The best order of 9 unequal screened charges in a linear harmonic trap

9 classical particles move on the x axis: 6 of kind A (charge q = 1, trap energy 0.5x² + 0.1x), 1 of kind B (charge q = 2, trap energy x²), 1 of kind C (charge q = 4, trap energy 2x² + 0.4x) and 1 of kind D (charge q = 4, trap energy 2x² − 0.8x). A pair at distance r adds qq′ exp(−r)/r. Find the order in the ground state, and enclose its energy E₀.

Bounds, including the cost of other orders, are rounded outwards (lower ones down, upper ones up), and the closest rival's energy down and its slack up. Percentages come from the printed bounds.

In a fixed order each pair energy is convex in x′ − x, so it lies above its tangent at trial positions, a constant force qq′ e⁻ʳ(1 + r)/r². The particles then decouple. With G the net force on one from the others and the linear term, minimizing kx²/2 − Gx, where k = q, gives E ≥ E_trial − Σ (kx − G)²/(2k) for that whole order. Take AAAACBDAA at −3.06, −2.41, −1.87, −1.37, −0.58, 0.34, 1.29, 2.19, 2.85. For each later particle, a row gives the distance, the pair energy and the force on that particle.
A₁ | 0.65, 0.80315, 2.0388 | 1.19, 0.25565, 0.4705 | 1.69, 0.10918, 0.1738 | 2.48, 0.13507, 0.1895 | 3.4, 0.01963, 0.0254 | 4.35, 0.01187, 0.0146 | 5.25, 0.001, 0.0012 | 5.91, 0.00046, 0.0005
A₂ | 0.54, 1.07916, 3.0776 | 1.04, 0.33986, 0.6666 | 1.83, 0.35063, 0.5422 | 2.75, 0.04649, 0.0634 | 3.7, 0.02673, 0.034 | 4.6, 0.00219, 0.0027 | 5.26, 0.00099, 0.0012
A₃ | 0.5, 1.21306, 3.6392 | 1.29, 0.85355, 1.5152 | 2.21, 0.09928, 0.1442 | 3.16, 0.0537, 0.0707 | 4.06, 0.00425, 0.0053 | 4.72, 0.00189, 0.0023
A₄ | 0.79, 2.29795, 5.2067 | 1.71, 0.21154, 0.3352 | 2.66, 0.10519, 0.1447 | 3.56, 0.00799, 0.0102 | 4.22, 0.00348, 0.0043
C₅ | 0.92, 3.46538, 7.2321 | 1.87, 1.31871, 2.0239 | 2.77, 0.09049, 0.1232 | 3.43, 0.03777, 0.0488
B₆ | 0.95, 3.25677, 6.6849 | 1.85, 0.16999, 0.2619 | 2.51, 0.06476, 0.0906
D₇ | 0.9, 1.80698, 3.8147 | 1.56, 0.53881, 0.8842
A₈ | 0.66, 0.78311, 1.9696
particle | G | kx | slack
A₁ | −3.0143 | −3.06 | 0.00104
A₂ | −2.4489 | −2.41 | 0.000757
A₃ | −1.9288 | −1.87 | 0.00173
A₄ | −1.3215 | −1.37 | 0.00118
C₅ | −2.3744 | −2.32 | 0.000370
B₆ | 0.7629 | 0.68 | 0.00172
D₇ | 5.0739 | 5.16 | 0.000927
A₈ | 2.1496 | 2.19 | 0.000816
A₉ | 2.9015 | 2.85 | 0.00133
The rows' pair energies sum to 1.33601 + 1.84605 + 2.22573 + 2.62615 + 4.91235 + 3.49152 + 2.34579 + 0.78311, and the trap adds 19.21765. The minimum for AAAACBDAA is therefore in [38.7744, 38.7844].

trial for AAAACBDAA | lower | upper | gap/E₀
equal spacing 0.7 from −3.1, matched to the equilibrium | 0.7 | 43 | 109%
equilibrium rounded to 0.1 | 37.3 | 38.9 | 4.1%
equilibrium rounded to 0.01 | 38.7744 | 38.7844 | 0.026%
equilibrium rounded to 0.001 | 38.78368 | 38.78381 | 0.00034%

The closest rival, AAAACADBA, taken at −3.061, −2.416, −1.877, −1.375, −0.586, 0.185, 0.972, 1.99, 2.822, has the unbalanced forces 0.002, −0.006, 0.007, 0.016, −0.029, 0.021, −0.021, 0.007, 0.001, so it can't go below its energy less its slack, 38.8832 − 0.0006 = 38.8826. Certifying all 504 orders at their equilibria, in interval arithmetic, took 1.0 s. The table has the lowest 14 and the highest two.
rank | order | spacings | E, at least
1 | AAAACBDAA | 0.64, 0.54, 0.50, 0.79, 0.92, 0.95, 0.90, 0.67 | 38.78379
2 | AAAACADBA | 0.64, 0.54, 0.50, 0.79, 0.77, 0.79, 1.02, 0.83 | 38.8832
3 | AAAAACDBA | 0.64, 0.53, 0.48, 0.47, 0.76, 1.15, 1.03, 0.83 | 38.988
4 | AAACABDAA | 0.65, 0.56, 0.83, 0.76, 0.58, 0.93, 0.90, 0.66 | 38.996
5 | AAAACDBAA | 0.65, 0.54, 0.50, 0.79, 1.15, 0.96, 0.70, 0.65 | 38.997
6 | AAAAACBDA | 0.64, 0.53, 0.48, 0.47, 0.76, 0.93, 0.98, 1.06 | 39.017
7 | AAAACABDA | 0.64, 0.54, 0.50, 0.78, 0.75, 0.59, 0.96, 1.06 | 39.036
8 | AAACBDAAA | 0.66, 0.56, 0.84, 0.93, 0.93, 0.82, 0.55, 0.64 | 39.043
9 | AAABCADAA | 0.65, 0.55, 0.64, 0.93, 0.77, 0.80, 0.90, 0.67 | 39.045
10 | AAACBADAA | 0.65, 0.56, 0.84, 0.91, 0.58, 0.78, 0.90, 0.66 | 39.052
11 | AAAACBADA | 0.64, 0.54, 0.50, 0.79, 0.91, 0.59, 0.80, 1.06 | 39.057
12 | AAACADBAA | 0.66, 0.56, 0.84, 0.78, 0.78, 0.95, 0.69, 0.65 | 39.085
13 | AAAACDABA | 0.65, 0.54, 0.50, 0.79, 1.14, 0.79, 0.66, 0.82 | 39.091
14 | AAAABCDAA | 0.64, 0.53, 0.49, 0.60, 0.91, 1.17, 0.91, 0.67 | 39.096
503 | DABAAAAAC | 0.77, 0.56, 0.52, 0.40, 0.40, 0.41, 0.43, 0.77 | 48.44
504 | DBAAAAAAC | 0.93, 0.53, 0.40, 0.39, 0.40, 0.41, 0.43, 0.77 | 48.74
The first equilibrium's energy is at most 38.78380. So 38.78379 ≤ E₀ ≤ 38.78380, and the ground state is AAAACBDAA. Any other order costs at least 0.099 more, about 0.26% of E₀.